Weighted clusters for the spin-1/2 Heisenberg model in a field on the tetragonal lattice, J = (1, 0.5), h = 3.5

Spins 1/2 sit on the infinite tetragonal lattice (square layers in a simple stack). Its 3D cell has one site (A), and A(1,0,0) is A shifted by (1,0,0) cells. Each cell's three bonds form two symmetry classes:
class 1, J₁ = 1: A–A(1,0,0), A–A(0,1,0) (in a layer, making sheets)
class 2, J₂ = 0.5: A–A(0,0,1) (between layers, making chains)
H = Σ J Sᵢ·Sⱼ − h Σ Sᶻᵢ counts each bond once, with h = 3.5 and ħ = 1. Bound the ground-state energy per site, e.

Bounds are rounded outwards (lower ones down, upper ones up), and a tiny safety margin can shift even round values. Unless stated otherwise, gaps and percentages come from the printed numbers.

Let c₁, c₂ be the means of ⟨S·S⟩ over each class and m that of ⟨Sᶻ⟩ over the sites. Then e = 2c₁ + 0.5 c₂ − 3.5 m. Let each bond take the field 0.7 |J| from each end. One bond splits by its total Sᶻ, with levels −0.75, 0.25, −0.45, 0.95 in class 1; −0.375, 0.125, −0.225, 0.475 in class 2. Term by term, e ≥ −2 × 0.75 − 0.375 = −1.8750.

Any state bounds e from above. These repeat a unit along the given cell vectors, perhaps with commuting or disjoint gates on top, so that interval arithmetic can evaluate them on the infinite lattice.
optimized unit | repeated by | e ≤
two unentangled spins | (1,1,0) (1,0,1) (0,1,1) | −1.2375 + 10⁻⁶
two spins with 6 commuting gates exp(−iθSᶻSᶻ), one a bond, in local axes | (1,1,0) (1,0,1) (0,1,1) | −1.2694
one 16-site cluster | (2,−1,−1) (1,2,1) (0,2,−2) | −1.2605
one 14-site cluster joined by two 4-site and one 3-site gate | (2,−1,1) (1,2,−1) (1,−1,−2) | −1.2694

For Anderson's cluster bound, spread one cell's total couplings, 2 for c₁, 0.5 for c₂ and −3.5 for m, over the matching terms in a cluster, to make an operator W. Averaged over its symmetry copies, ⟨W⟩ = e in the ground state, so e ≥ λ for its lowest eigenvalue λ. The weights can be tuned, and other terms added with weights that cancel over equivalent places, since neither changes that average. These are six of 43 clusters tried with tuned weights, each the best trade-off of bound and simplicity in its size range, except V, picked as a weaker contrast:
I, a square with one of its 16 neighbours: A, A(1,0,0), A(1,0,1), A(0,0,1), A(−1,0,0)
II, A with its six neighbours: A, A(0,0,1), A(0,0,−1), A(1,0,0), A(−1,0,0), A(0,1,0), A(0,−1,0)
III, A with its six neighbours and two further sites: A, A(−1,0,0), A(0,0,1), A(0,0,−1), A(1,0,0), A(0,1,0), A(0,−1,0), A(−1,1,0), A(−1,−1,0)
IV, a class-1 bond with its ten neighbours: A, A(1,0,0), A(−1,0,0), A(2,0,0), A(0,0,1), A(0,0,−1), A(1,0,1), A(1,0,−1), A(0,1,0), A(0,−1,0), A(1,1,0), A(1,−1,0)
V, a class-2 bond with its ten neighbours: A, A(0,0,1), A(0,0,−1), A(0,0,2), A(1,0,0), A(−1,0,0), A(0,1,0), A(0,−1,0), A(1,0,1), A(−1,0,1), A(0,1,1), A(0,−1,1)
VI, a class-1 bond with its ten neighbours and two further sites: A, A(1,0,0), A(−1,0,0), A(2,0,0), A(−2,0,0), A(3,0,0), A(0,0,1), A(0,0,−1), A(1,0,1), A(1,0,−1), A(0,1,0), A(0,−1,0), A(1,1,0), A(1,−1,0)

The table has certified lower bounds on e, with the number of free weights in brackets. The gap is from a row's best bound to the best trial state's energy, relative to that energy's magnitude, 1.2694.
cluster | sites | bonds by class | equal weights | tuned weights | added pair terms | added three-site terms | gap | seconds
I | 5 | 3+2 | −1.5685 | −1.4498 (7) | −1.4435 (17) | −1.4433 (39) | 14% | 0.2
II | 7 | 4+2 | −2.1019 | −1.3564 (2) | none free | none free | 6.9% | 0.7
III | 9 | 8+2 | −1.6605 | −1.3426 (9) | −1.3329 (31) | −1.3324 (117) | 5.0% | 3
IV | 12 | 11+4 | −1.5966 | −1.3213 (7) | −1.3112 (25) | −1.3097 (101) | 3.2% | 30
V | 12 | 8+7 | −1.8804 | −1.3391 (4) | −1.3359 (10) | −1.3340 (30) | 5.1% | 5
VI | 14 | 13+4 | −1.5673 | −1.3199 (9) | −1.3074 (37) | not run | 3.0% | 26
On VI, tuned weights close 83% of the gap from −1.5673 and added pair terms 4.2%.

Number the sites of IV from 1 to 12. Each row's terms share its weight evenly.
for | terms | equal weight | mean in a ground state of that W | tuned weight
c₁ | 1–2 | 2/11 | −0.170 | 0.54
c₁ | 1–3, 2–4 | 4/11 | −0.260 | 0.39
c₁ | 1–9, 1–10, 2–11, 2–12 | 8/11 | −0.367 | 0.87
c₁ | 5–7, 6–8 | 4/11 | 0.174 | 0.06
c₁ | 9–11, 10–12 | 4/11 | 0.081 | 0.14
c₂ | 1–5, 1–6, 2–7, 2–8 | 0.5 | −0.260 | 0.5
m | 1, 2 | −7/12 | −0.170 | −2.13
m | 3, 4 | −7/12 | 0.462 | −0.24
m | 5, 6, 7, 8 | −7/6 | 0.456 | −0.37
m | 9, 10, 11, 12 | −7/6 | 0.398 | −0.76
Equal weights let m be −0.170 on site 1 but 0.462 on the equivalent site 3. Tuning gives these two terms the weights −1.1 and −0.12, and both means become 0.293 in a mixture of the tuned W's lowest states. For total Sᶻ = 1, 2, 3, 4, 5, W's lowest levels are −1.2604, −1.3004, −1.3217, −1.3210, −1.2825, and no other sector goes below the least of them. With these rounded weights, interval Cholesky factorization proves W ≥ −1.3217, so e ≥ −1.3217. The table's −1.3213 comes from a separate certificate, with the weights tuned to seven decimals.

That optimum still tells apart operators that the lattice makes equivalent. Added terms equalize the sets (a), (b) and (c) in turn, each the best of up to four tried, using four of the 18 further free weights.
set | added terms | mean just before its turn | weight
(a) | SˣSˣ + SʸSʸ on 1–7, 1–8, 2–5, 2–6 | 0.150 | −0.42
(a) | SˣSˣ + SʸSʸ on 3–5, 3–6, 4–7, 4–8 | 0.177 | 0.14
(a) | SˣSˣ + SʸSʸ on 5–9, 5–10, 6–9, 6–10, 7–11, 7–12, 8–11, 8–12 | 0.171 | 0.28
(b) | SˣSˣ + SʸSʸ on 1–11, 1–12, 2–9, 2–10 | 0.158 | −0.27
(b) | SˣSˣ + SʸSʸ on 3–9, 3–10, 4–11, 4–12 | 0.183 | 0.27
(c) | SˣSˣ + SʸSʸ on 1–4, 2–3 | 0.151 | −0.13
(c) | SˣSˣ + SʸSʸ on 9–10, 11–12 | 0.181 | 0.13
The ten earlier weights are now 0.47, 0.5, 0.99, 0.02, 0.02, 0.5, −2.49, −0.23, −0.3, −0.48. With this rounding, W ≥ −1.3121, so e ≥ −1.3121, a gain of 0.0096. With unrounded weights, the three steps bring 40%, 34% and 26% of the gain. The table's −1.3112 comes from a separate certificate, with all 25 free weights tuned to seven decimals.

The best lower bound is the table's entry for VI with added pair terms, whose certificate isn't printed. So −1.3074 ≤ e ≤ −1.2694, which is 0.0319 to 0.0699 below the unentangled state's −1.2375. Diagonalizing 16 sites with periods (2,2,0) (2,−1,1) (1,−1,−2) gives an uncertified −1.3017.
uncertified mean | optimum of cluster VI | best trial state | difference × coefficient in e
c₁ | −0.1141 | −0.0732 | 0.0818
c₂ | −0.0921 | −0.0329 | 0.0296
m | 0.2952 | 0.3162 | −0.0735
The last column adds up to 0.0379, which differs from cluster VI's gap of 0.0380 owing to rounding.

Retuning cluster IV, without added terms, at other values of h gives these bounds, beside its uncertified means:
h | e ≥ | c₁ | c₂ | m
0.5 | −0.8541 | −0.35 | −0.26 | 0.03
1.5 | −0.9237 | −0.32 | −0.24 | 0.11
2.5 | −1.0775 | −0.25 | −0.19 | 0.20
4.5 | −1.6667 | 0.08 | 0.08 | 0.42
5.5 | −2.1251 | 0.25 | 0.25 | 0.50
7.5 | −3.1251 | 0.25 | 0.25 | 0.50
Used as a trial state at another h, the original ground state has energy e + (−m)(h − 3.5), which can't be below that row's bound. Since e ≤ −1.2694, h = 4.5 gives m ≤ (−1.6667 + 1.2694)/(−1) ≤ 0.398 and h = 2.5 gives m ≥ (−1.0775 + 1.2694)/1 ≥ 0.191.